Bottom of the lowest band, from local energies, in a base-centred orthorhombic lattice with space group Cmm2

A particle in the infinite continuum has H = −∇² + V, where

V = 0.2 C₁ − 0.2 C₂ + 0.2 C₃
C₁ = cos z
C₂ = sin z
C₃ = cos x cos y cos z

The coordinates are the phases bᵢ·r of the conventional cell's reciprocal basis, so ∇² = ∂x² + 1.5∂y² + 0.5∂z², with energies in units of ħ²b₁²/2m. Reciprocal vectors G = (h, j, l) have integer entries with h + j even, and |G|² = h² + 1.5j² + 0.5l². Bound the least energy E₀, which is measured from V's mean.

Bounds are rounded outwards (lower ones down, upper ones up). Percentages come from the printed numbers.

Term by term V ≥ −(0.2×1 + 0.2×1 + 0.2×1) = −0.6, and subdividing the cell proves V ≥ v = −0.448. To improve on E₀ ≥ −0.448, write H = (∇ + ∇S)†·(∇ + ∇S) + ε, with S real and periodic. Here ε = V + ∇²S − |∇S|² is the local energy of exp(−S). The first term is nonnegative and annihilates exp(−S), so min ε ≤ E₀ ≤ max ε (Barta).

Build S from C₁, C₂ and C₃. Each symmetrized wave C below has −∇²C = tC, so its coefficient in ∇Cᵢ·∇Cⱼ is that in CᵢCⱼ times (tᵢ + tⱼ − t)/2.

wave | t | size at most
C₁ | 0.5 | 1
C₂ | 0.5 | 1
C₃ | 3 | 1
C₄ = cos 2z | 2 | 1
C₅ = sin 2z | 2 | 1
C₆ = cos x cos y | 2.5 | 1
C₇ = cos 2x | 4 | 1
C₈ = cos x cos y cos 2z | 4.5 | 1
C₉ = cos x cos y sin 2z | 4.5 | 1
C₁₀ = cos 2x cos 2z | 6 | 1
C₁₁ = cos 2y | 6 | 1
C₁₂ = cos 2y cos 2z | 8 | 1
C₁₃ = cos 2x cos 2y | 10 | 1
C₁₄ = cos 2x cos 2y cos 2z | 12 | 1

C₁² = 1/2 + (1/2) C₄, so |∇C₁|² = 1/4 − (1/4) C₄
C₁C₂ = (1/2) C₅, so ∇C₁·∇C₂ = −(1/4) C₅
C₁C₃ = (1/2) C₆ + (1/2) C₈, so ∇C₁·∇C₃ = (1/4) C₆ − (1/4) C₈
C₂² = 1/2 − (1/2) C₄, so |∇C₂|² = 1/4 + (1/4) C₄
C₂C₃ = (1/2) C₉, so ∇C₂·∇C₃ = −(1/4) C₉
C₃² = 1/8 + (1/8) C₄ + (1/8) C₇ + (1/8) C₁₀ + (1/8) C₁₁ + (1/8) C₁₂ + (1/8) C₁₃ + (1/8) C₁₄, so |∇C₃|² = 3/8 + (1/4) C₄ + (1/8) C₇ − (1/8) C₁₂ − (1/4) C₁₃ − (3/8) C₁₄

For S = s₁C₁ + s₂C₂ + s₃C₃, ε has mean −0.25 s₁² − 0.25 s₂² − 0.375 s₃², and its terms include C₁ times 0.2 − 0.5 s₁, C₂ times −0.2 − 0.5 s₂ and C₃ times 0.2 − 3 s₃.

The coefficients 0.4, −0.4 and 1/15 would make ∇²S cancel V. Tuned for a term-by-term estimate, S = 0.4 C₁ − 0.4 C₂ + 0.067 C₃ gives
ε = −0.081683375 − 0.001 C₃ − 0.00112225 C₄ − 0.08 C₅ − 0.0134 C₆ − 0.000561125 C₇ + 0.0134 C₈ − 0.0134 C₉ + 0.000561125 C₁₂ + 0.00112225 C₁₃ + 0.001683375 C₁₄.
The waves add up to at most 0.12626 in size, so E₀ ≥ −0.2080.

Tuned for the true minimum, S = 0.26 C₁ − 0.28 C₂ + 0.067 C₃ gives
ε = −0.038183375 + 0.07 C₁ − 0.06 C₂ − 0.001 C₃ − 0.00382225 C₄ − 0.0364 C₅ − 0.00871 C₆ − 0.000561125 C₇ + 0.00871 C₈ − 0.00938 C₉ + 0.000561125 C₁₂ + 0.00112225 C₁₃ + 0.001683375 C₁₄.
At (0, π/2, π), ε ≈ −0.1159, and subdivision proves −0.1169 ≤ ε ≤ 0.092 everywhere.

Since min ε is concave in S, it can be maximized numerically, and then proved by subdivision. The listed waves join S in order of their terms' sizes in the last ε above. The shortfall is measured from the upper end of −0.072918 ≤ E₀ ≤ −0.072917, which Ritz's method and a Schur complement give in 640 fully symmetric functions (the ground state is positive, so it has that symmetry).

waves in S | rounded coefficients of C₁, C₂, C₃ | E₀ ≥ | relative shortfall | time
C₁, C₂ and C₃ | 0.26, −0.28, 0.066 | −0.1165 | 60% | 86 ms
+ C₅, C₉ | 0.33, −0.35, 0.070 | −0.0922 | 26% | 0.1 s
+ C₄, C₆, C₈ | 0.35, −0.34, 0.066 | −0.0825 | 13% | 0.3 s
+ C₇, C₁₀, C₁₁, C₁₂, C₁₃, C₁₄ | 0.35, −0.35, 0.066 | −0.0811 | 11% | 1.9 s
+ 14 more from the previous row's ε | 0.37, −0.37, 0.066 | −0.07374 | 1.1% | 1.0 s

Add one wave to C₁, C₂ and C₃ and optimize again, for six of the eleven others. C₅ with a rounded coefficient of −0.022 gives E₀ ≥ −0.0950 (removing 49% of the shortfall), C₆ with −0.0069 gives −0.1059 (24%), C₈ with 0.0042 gives −0.1130 (8.0%), C₉ with −0.0054 gives −0.1110 (13%) and C₁₄ with 0.00021 gives −0.1146 (4.4%). C₄ removes little or nothing.

Second-order perturbation theory gives −0.2²×(1/2)/0.5 − 0.2²×(1/2)/0.5 − 0.2²×(1/8)/3 ≈ −0.08167, which is provably too low, by about 12% of |E₀|.